Inner projections for two electrons on a sphere

Two electrons on the surface of a sphere in ℝ³ have H = −½(∇₁² + ∇₂²) + V, with V = 5/r along the chord r, for unit radius. For a radius of 5 bohr the energy is E/25 hartree. E is the lowest level of symmetry ¹P°, whose states are functions of r times z₁ + z₂.

Bounds are rounded outwards (lower ones down, upper ones up). Gaps come from the printed numbers.

Write the state as f(r) times the free state with orbital momenta 0 and 1. On f, H = 1 + K + V, and means ⟨…⟩ have the weight r(4 − r²) on [0, 2]. Here Krᵏ = ¼k(k + 4) rᵏ − k² rᵏ⁻², so Kr = −1/r + (5/4)r and Kr² = −4 + 3r². Its levels are 0, 3, 8, 15, … ⟨Krᵏ⟩ = 0 and ⟨r⟩ = 16/15 give ⟨r⁻¹⟩ = 4/3, ⟨r²⟩ = 4/3, ⟨r³⟩ = 64/35, ⟨r⁴⟩ = 8/3 and ⟨r⁵⟩ = 256/63.

Schwarz's inequality gives V ≥ |g⟩⟨g|/⟨g²/V⟩ for any g. Choosing g = (K − ε)f makes this weaker repulsion solvable: it lifts as many of K's levels above ε as the quadratic form G = ⟨fg⟩ + ⟨g²/V⟩ has negative directions. Try f = 1 + 5r, with Kf = −5/r + (25/4)r and 1/V = r/5:
⟨f²⟩ = ⟨1 + 10r + 25r²⟩ = 1 + 32/3 + 100/3 = 45
⟨f Kf⟩ = ⟨−5/r − 25 + (25/4)r + (125/4)r²⟩ = −20/3 − 25 + 20/3 + 125/3 = 50/3
⟨rf²⟩ = ⟨r + 10r² + 25r³⟩ = 16/15 + 40/3 + 320/7 = 2104/35
⟨rf Kf⟩ = ⟨−5 − 25r + (25/4)r² + (125/4)r³⟩ = −5 − 80/3 + 25/3 + 400/7 = 710/21
⟨r(Kf)²⟩ = ⟨25/r − (125/2)r + (625/16)r³⟩ = 100/3 − 200/3 + 500/7 = 800/21.
So G ≈ 24.286 − 58.524ε + 12.023ε², negative from 0.458 to 4.410. K's next level is 3, so this proves only E − 1 ≥ 3. This f has the exact cusp, so (K + V)f = 25 + (25/4)r, with mean 4.59259 and variance 1.36. Temple's bound would need a mean below the free level 3.

At ε = 4.377, two levels must be lifted:
f = 1 + 0.49r − 0.87r²
g = −0.49/r − 0.897 − 1.53223r + 1.19799r²
⟨fg⟩ ≈ −1.071
⟨g²/V⟩ ≈ 0.4328;
f = 1 + 3.4r + 7.5r²
g = −3.4/r − 34.377 − 10.6318r − 10.3275r²
⟨fg⟩ ≈ ⟨−3.4/r − 45.937 − 153.014r − 304.303r² − 114.852r³ − 77.4563r⁴⟩ ≈ −1035.99
⟨g²/V⟩ ≈ ⟨2.312/r + 46.7527 + 250.815r + 160.241r² + 164.618r³ + 43.92r⁴ + 21.3315r⁵⟩ ≈ 1035.84.
G ≈ [[−0.6382, 0.00465], [0.00465, −0.15]] is negative definite, so E − 1 ≥ 4.377. Bazley's projection on 1, 2, 4, 8 and 16 of K's eigenfunctions gives 3.000, 4.3731, 4.3741, 4.3762 and 4.37740.

Building f from the first n of 1, r, r², …, with Rayleigh–Ritz in the same, encloses E − 1. Gaps are relative to V's shift of this level, about 4.38.
n | lower | upper | gap | time
2 | 2.99 | 4.49 | 34% | 30 ms
3 | 4.3775 | 4.3790 | 0.034% | 10 ms
4 | 4.3783122 | 4.3783142 | 4.6×10⁻⁵% | 20 ms
6 | 4.37831366262 | 4.37831366293 | 7.1×10⁻⁹% | 20 ms
So 5.37831366262 ≤ E ≤ 5.37831366293.